Ground-state positivity for an Ising–XXZ model on an open chain of four sites

Each site has a spin ½ with Pauli matrices X, Y, Z, and a string is a product of these. Without a trial state, bound ⟨O⟩ from below in every ground state, for
  (a) H = 2Z₁Z₂ + 2Z₂Z₃ + 2Z₃Z₄ + X₁X₂ + Y₁Y₂ + 3X₃X₄ + 3Y₃Y₄
    O = −Z₂Z₃
  (b) H = Z₁Z₂ + Z₂Z₃ + Z₃Z₄ + X₁X₂ + Y₁Y₂ + X₃X₄ + Y₃Y₄
    O = −Y₃Y₄
  (c) H = −3Z₁Z₂ + Z₂Z₃ − 3Z₃Z₄ + X₂X₃ + Y₂Y₃
    O = Z₃Z₄

Lower bounds are rounded down. Percentages come from the rounded numbers as printed.

(a) No operator A can lower a ground state's energy E₀, so ⟨A†[H, A]⟩ = ⟨A†(H − E₀)A⟩ ≥ 0. Write Re for the Hermitian part. Take
  A₁ = 3Y₃Y₄ + iZ₂X₃Y₄
    [H, A₁] = −12iZ₂X₃Y₄ − 4Y₃Y₄ + 2X₁Y₂X₃Y₄ − 2Y₁X₂X₃Y₄ − 6Z₂Z₄ + 6Z₂Z₃
    Re(A₁†[H, A₁]) = −24 − 40Z₂Z₃ − 2X₁X₂ − 2Y₁Y₂ − 6X₃X₄ − 6Y₃Y₄
Let W = Re(A₁†[H, A₁]), and compare it with O term by term:
operator | coefficient in W | in 40·O
Z₂Z₃ | −40 | −40
X₁X₂ | −2 | 0
Y₁Y₂ | −2 | 0
X₃X₄ | −6 | 0
Y₃Y₄ | −6 | 0
1 | −24 | 0
So 40·O = W + 24 + 2X₁X₂ + 2Y₁Y₂ + 6X₃X₄ + 6Y₃Y₄. As ⟨W⟩ ≥ 0 and no string's mean exceeds 1 in size, ⟨O⟩ ≥ (24 − 2 − 2 − 6 − 6)/40 = 1/5 = 0.2.

Numerically (uncertified) the mean is 0.243, of which the bound proves 82%.

(b) A commutator with H has mean 0 in any eigenstate. Take
  A₁ = X₃ − 8iZ₃Y₄ − iZ₂Y₃ + 9X₄
    [H, A₁] = 2iZ₂Y₃ + 14X₃ + 2Z₂Z₃X₄ − 16iY₃Z₄ − 16X₄ − 2Z₂X₃Z₄ + 16iZ₃Y₄ − 2X₁Y₂Y₃ + 2Y₁X₂Y₃
    Re(A₁†[H, A₁]) = −260 + 30Z₂Z₃ − 258Z₃Z₄ + 236X₃X₄ + 30Z₂Z₄ − 240Y₃Y₄ − 2X₁X₂ − 2Y₁Y₂ − 16X₁Y₂X₃Y₄ + 16Y₁X₂X₃Y₄ − 18X₁Y₂Y₃X₄ + 18Y₁X₂Y₃X₄
  A₂ = 11Z₄ − iY₃X₄ − 2Z₂Z₃Z₄ + 9iX₃Y₄
    [H, A₂] = −2Z₂X₃X₄ − 20Z₄ − 18Z₂Y₃Y₄ + 20Z₃ − 22iX₃Y₄ + 22iY₃X₄ + 4iX₁Y₂Z₃Z₄ − 4iY₁X₂Z₃Z₄
    Re(A₂†[H, A₂]) = −440 − 124Z₂Z₃ + 440Z₃Z₄ − 478X₃X₄ − 4Z₂Z₄ − 446Y₃Y₄ − 8X₁X₂ − 8Y₁Y₂ − 4X₁Y₂X₃Y₄ + 4Y₁X₂X₃Y₄ + 36X₁Y₂Y₃X₄ − 36Y₁X₂Y₃X₄
  i[H, Z₂X₃Y₄]/2 = −Y₃Y₄ + X₁Y₂X₃Y₄ − Y₁X₂X₃Y₄ − Z₂Z₄ + Z₂Z₃, whose mean is 0
Let W = 2Re(A₁†[H, A₁]) + Re(A₂†[H, A₂]) + 36(i[H, Z₂X₃Y₄]/2):
operator | in W | in 962·O
Y₃Y₄ | 2·(−240) − 446 + 36·(−1) = −962 | −962
Z₂Z₃ | 2·30 − 124 + 36 = −28 | 0
Z₃Z₄ | 2·(−258) + 440 = −76 | 0
X₃X₄ | 2·236 − 478 = −6 | 0
Z₂Z₄ | 2·30 − 4 + 36·(−1) = 20 | 0
X₁X₂ | 2·(−2) − 8 = −12 | 0
Y₁Y₂ | 2·(−2) − 8 = −12 | 0
X₁Y₂X₃Y₄ | 2·(−16) − 4 + 36 = 0 | 0
Y₁X₂X₃Y₄ | 2·16 + 4 + 36·(−1) = 0 | 0
X₁Y₂Y₃X₄ | 2·(−18) + 36 = 0 | 0
Y₁X₂Y₃X₄ | 2·18 − 36 = 0 | 0
1 | 2·(−260) − 440 = −960 | 0
So 962·O = W + 960 + 28Z₂Z₃ + 76Z₃Z₄ + 6X₃X₄ − 20Z₂Z₄ + 12X₁X₂ + 12Y₁Y₂. Thus ⟨O⟩ ≥ (960 − 28 − 76 − 6 − 20 − 12 − 12)/962 = 31/37 ≥ 0.8378.

Numerically the mean is 0.970, of which the bound proves 86%.

(c) Squares have nonnegative means in any state. Take
  A₁ = 9X₄ + 7iZ₃Y₄
    [H, A₁] = −54iZ₃Y₄ − 42X₄ + 14X₂Y₃Y₄ − 14Y₂X₃Y₄
    Re(A₁†[H, A₁]) = −756 + 780Z₃Z₄ − 98X₂X₃ − 98Y₂Y₃
  A₂ = 6 − 7Z₃Z₄ − 2iX₂Y₃Z₄ + 2iY₂X₃Z₄
    A₂†A₂ = 93 − 84Z₃Z₄ + 28X₂X₃ + 28Y₂Y₃ − 8Z₂Z₃
Let W = 2Re(A₁†[H, A₁]) + 7A₂†A₂:
operator | in W | in 972·O
Z₃Z₄ | 2·780 + 7·(−84) = 972 | 972
X₂X₃ | 2·(−98) + 7·28 = 0 | 0
Y₂Y₃ | 2·(−98) + 7·28 = 0 | 0
Z₂Z₃ | 7·(−8) = −56 | 0
1 | 2·(−756) + 7·93 = −861 | 0
So 972·O = W + 861 + 56Z₂Z₃. Thus ⟨O⟩ ≥ (861 − 56)/972 = 805/972 ≥ 0.8281.

Numerically the least mean is 0.949, of which the bound proves 87%.